What does it cost to align the spins of Cf⁷³⁺?

Cf⁷³⁺ (manganese-like californium) has 25 electrons and a fixed nucleus, with H = Σᵢ(−½∇ᵢ² − 98/rᵢ) + W (continuum, nonrelativistic, atomic units), where W sums 1/rᵢⱼ over 300 pairs. Bound the lowest energy E(S) at total spin S = 1/2, 5/2, 9/2, 11/2, 15/2, 19/2, 23/2 and 25/2, and compare it with the ground state's, E₀.

Bounds, including those on the percentage cost of full polarization, are rounded outwards (lower ones down, upper ones up). Gaps and percentages come from the printed numbers.

The Hartree–Fock determinant [Ar] 3d⁷ ⁴F gives E₀ ≤ −24312. A multiplet of spin S or more has a component with 25/2 + S electrons up and 25/2 − S down, which fill levels separately. Without W, shell n holds n² of each at −4802/n²:

S | up, by shell | down, by shell | Σ 1/(2n²) | E(S) ≥
1/2 | 1 + 4 + 8 | 1 + 4 + 7 | 17/6 | −27212
5/2 | 1 + 4 + 9 + 1 | 1 + 4 + 5 | 809/288 | −26978
9/2 | 1 + 4 + 9 + 3 | 1 + 4 + 3 | 265/96 | −26512
11/2 | 1 + 4 + 9 + 4 | 1 + 4 + 2 | 197/72 | −26278
15/2 | 1 + 4 + 9 + 6 | 1 + 4 | 43/16 | −25811
19/2 | 1 + 4 + 9 + 8 | 1 + 2 | 5/2 | −24010
23/2 | 1 + 4 + 9 + 10 | 1 | 37/16 | −22210
25/2 | 1 + 4 + 9 + 11 | 0 | 59/32 | −17708

This already excludes S ≥ 19/2 for the ground state. Smearing the 25 electrons to Gaussians of width s lowers their repulsion, and their difference from a screening charge (charges q shaped like exp(−r²/a²)) has a positive Coulomb energy. Dropping that square gives Onsager's inequality W ≥ Σᵢu(rᵢ) − D, with u(r) = maxₛ[Σq erf(r/√(a² + s²))/r − 1/(√(2π)s)] and D = ΣΣqq′/√(π(a² + a′²)). That leaves independent electrons, whose lowest levels we add up. In −½∇² − 98/r + u with no condition on the spin, (q, a) = (2, 0.016), (6.4, 0.046), (16.3, 0.12) gives D ≤ 2854.62 and, per electron, the lower bounds 1s² −4444.05, 2s² −946.96, 2p⁶ −927.83, 3s² −372.48, 3p⁶ −363.61, 3d⁷ −347.61, so E₀ ≥ −21708.89 − 2854.62 ≥ −24564.

Refitting the screening for each S, and taking a determinant of that spin, brackets each excitation energy:

S | determinant | E(S) ≤ | E(S) ≥ | E(S) − E₀
1/2 | [Ar] 3d⁷ | −24311 | −24564 | 0 to 253
5/2 | [Ar] 3d⁶ 4s | −24166 | −24413 | 0 to 398
9/2 | [Ne] 3s² 3p⁵ 3d⁵ 4s 4p² | −23846 | −24082 | 230 to 718
11/2 | [Ne] 3s² 3p⁴ 3d⁵ 4s 4p³ | −23677 | −23907 | 405 to 887
15/2 | [Ne] 3s 3p³ 3d⁵ 4s 4p³ 4d² | −23316 | −23532 | 780 to 1248
19/2 | 1s² 2s² 2p⁴ 3s 3p³ 3d⁵ 4s 4p³ 4d⁴ | −21817 | −22003 | 2309 to 2747
23/2 | 1s² 2s 2p³ 3s 3p³ 3d⁵ 4s 4p³ 4d⁵ 4f | −20265 | −20419 | 3893 to 4299
25/2 | 1s 2s 2p³ 3s 3p³ 3d⁵ 4s 4p³ 4d⁵ 4f² | −15945 | −16062 | 8250 to 8619

Here are the certificates for four of these rows. For S = 5/2, (q, a) = (1.5, 0.014), (5.2, 0.039), (9.2, 0.09), (9, 0.16) and D ≤ 2776.03 (the unrounded sum of self-energies near 64.1, 277, 375, 202 and cross terms near 212, 171, 94.8, 550, 321, 509). For S = 9/2, (q, a) = (1.5, 0.014), (5.5, 0.039), (10.7, 0.097), (7.2, 0.2) and D ≤ 2663.62 (the unrounded sum of self-energies near 64.1, 309, 471, 103 and cross terms near 225, 185, 60.8, 635, 219, 391). For S = 19/2, (q, a) = (1.6, 0.015), (4.1, 0.041), (8.6, 0.093), (10.5, 0.23) and D ≤ 2166.87 (the unrounded sum of self-energies near 68.1, 164, 317, 191 and cross terms near 170, 165, 82.2, 391, 208, 411). For S = 25/2, (q, a) = (2.2, 0.026), (7.9, 0.08), (14.7, 0.21) and D ≤ 1784.71 (the unrounded sum of self-energies near 74.3, 311, 411 and cross terms near 233, 172, 583). Lower bounds on the filled levels:

subshell | S = 5/2 | S = 9/2 | S = 19/2 | S = 25/2
1s | 1↑ 1↓ −4448.38 | 1↑ 1↓ −4453.84 | 1↑ 1↓ −4501.00 | 1↑ −4566.47
2s | 1↑ 1↓ −950.97 | 1↑ 1↓ −956.79 | 1↑ 1↓ −985.12 | 1↑ −1012.57
2p | 3↑ 3↓ −931.99 | 3↑ 3↓ −937.88 | 3↑ 1↓ −969.65 | 3↑ −1002.42
3s | 1↑ 1↓ −374.59 | 1↑ 1↓ −378.07 | 1↑ −390.84 | 1↑ −399.62
3p | 3↑ 3↓ −365.93 | 3↑ 2↓ −369.64 | 3↑ −383.69 | 3↑ −393.91
3d | 5↑ 1↓ −350.44 | 5↑ −354.83 | 5↑ −371.09 | 5↑ −382.85
4s | 1↑ −198.02 | 1↑ −199.40 | 1↑ −204.45 | 1↑ −207.31
4p | empty | 2↑ −195.48 | 3↑ −200.97 | 3↑ −204.26
4d | empty | empty | 4↑ −195.03 | 5↑ −198.54
4f | empty | empty | empty | 2↑ −191.11

So E(5/2) ≥ −21636.06 − 2776.03 ≥ −24413, E(9/2) ≥ −21417.39 − 2663.62 ≥ −24082, E(19/2) ≥ −19835.68 − 2166.87 ≥ −22003 and E(25/2) ≥ −14276.91 − 1784.71 ≥ −16062. As −24082 > −24312, every ground state of Cf⁷³⁺ has S ≤ 7/2. S = 5/2 is not excluded: its determinant is 146 above the best one, but its gap is 247. Between neighbouring rows the bounds prove E(5/2) < E(9/2), E(11/2) < E(15/2), E(15/2) < E(19/2), E(19/2) < E(23/2) and E(23/2) < E(25/2).

Each gap, split by evaluating the steps in the determinant, against its exchange energy X (uncertified):

S | gap | smearing loss | dropped square | the rest | X | gap/X
1/2 | 253 | 114 | 137 | 2 | 275 | 0.92
5/2 | 247 | 111 | 134 | 2 | 271 | 0.91
9/2 | 236 | 104 | 130 | 2 | 265 | 0.89
11/2 | 230 | 101 | 126 | 3 | 263 | 0.87
15/2 | 216 | 95 | 120 | 1 | 263 | 0.82
19/2 | 186 | 82 | 103 | 1 | 246 | 0.76
23/2 | 154 | 66 | 86 | 2 | 237 | 0.65
25/2 | 117 | 44 | 72 | 1 | 215 | 0.54

From S = 1/2 to 25/2 the antiparallel pairs, which no Fermi hole keeps apart, go from 156 to 0, and the smearing loss from 41% to 20% of X. Full polarization costs between 33.9% and 35.1% of the total binding energy.